Is the ground state in a magnetic field rotationally symmetric?

(a) A particle in the plane has H = −∇² − BL + B²r²/4 + v, with L its angular momentum, B = 4 and v = 4r² − 4r. Let E(m) be its lowest energy with L = m. Without a field the ground state has m = 0. Prove or refute that it still has.
(b) As in (a), with v = 4r² − 16r.

Bounds are rounded outwards (lower ones down, upper ones up). Differences and percentages come from the rounded numbers as printed.

(a) For ψ = rᵐe^(imθ)f(r) with m ≥ 0, f is a radial function in 2m + 2 dimensions with V = v + B²r²/4 − mB, and E(−m) = E(m) + 2mB.

For m = 0, V = 8r² − 4r. The state ψ = e^(−a²r²/2) has ⟨rⁿ⁺²⟩/⟨rⁿ⟩ = (n + 2)/(2a²) and ⟨r⟩ = √π/(2a), and kinetic energy a². So ⟨H⟩ = a² + 8/a² − 2√π/a, which has a minimum near a = 1.52, and a = 3/2 gives E(0) ≤ 9/4 + 32/9 − 4√π/3 = 209/36 − 4√π/3 < 3.45.

For m = 1, V = 8r² − 4r − 4. For real W(r), integrating ‖f′ + Wf‖² by parts gives H = A†A + U, with A = d/dr + W and U = V + div W − W², where div W = W′ + 3W/r (it is enough to treat f that vanish near r = 0). As A†A ≥ 0, E(1) ≥ inf U, and a number lies under U if the difference can be written with no negative term. With W = ar, U = (8 − a²)r² − 4r + 4a − 4, and inf U is largest near a = 2.41. For W = 5r/2,
  div W = 10 and W² = 25r²/4
  U = 7r²/4 − 4r + 6
  U − 26/7 = 7r²/4 − 4r + 16/7 = (7/4)(r − 8/7)² ≥ 0
so E(1) ≥ 26/7 > 3.71.

With the same W, each further unit of m adds 2W/r − B = 1 to U. So the bound holds for every m ≥ 1, and the claim is true here.

Uncertified, the levels for m = 0 to 2 are 3.435, 4.030 and 4.894. The proved E(1) − E(0) ≥ 3.71 − 3.45 = 0.26 is 44% of the numerical difference.

(b) For m = 5, V = 8r² − 16r − 20. The state f = e^(−a²r²/2) has ⟨rⁿ⁺²⟩/⟨rⁿ⟩ = (n + 12)/(2a²) and ⟨r⟩ = 693√π/(512a), and kinetic energy 6a². So ⟨H⟩ = 6a² + 48/a² − 693√π/(32a) − 20, which has a minimum near a = 1.38, and a = 4/3 gives E(5) ≤ 32/3 + 27 − 2079√π/128 − 20 < −11.12.

For m = 0, V = 8r² − 16r. For real W(r), integrating ‖ψ′ + Wψ‖² by parts gives H = A†A + U, with A = d/dr + W and U = V + div W − W², where div W = W′ + W/r (it is enough to treat ψ that vanish near r = 0). As A†A ≥ 0, E(0) ≥ inf U, and a number lies under U if the difference can be written with no negative term. With W = ar, U = (8 − a²)r² − 16r + 2a, and inf U is largest near a = 0.833. For W = r,
  div W = 2 and W² = r²
  U = 7r² − 16r + 2
  U + 50/7 = 7r² − 16r + 64/7 = 7(r − 8/7)² ≥ 0
so E(0) ≥ −50/7 > −7.15.

So the claim is false. Uncertified, the levels for m = 0 to 5 are −5.545, −7.903, −9.309, −10.227, −10.833 and −11.220. The proved E(0) − E(5) ≥ −7.15 + 11.12 = 3.97 is 70% of the numerical difference.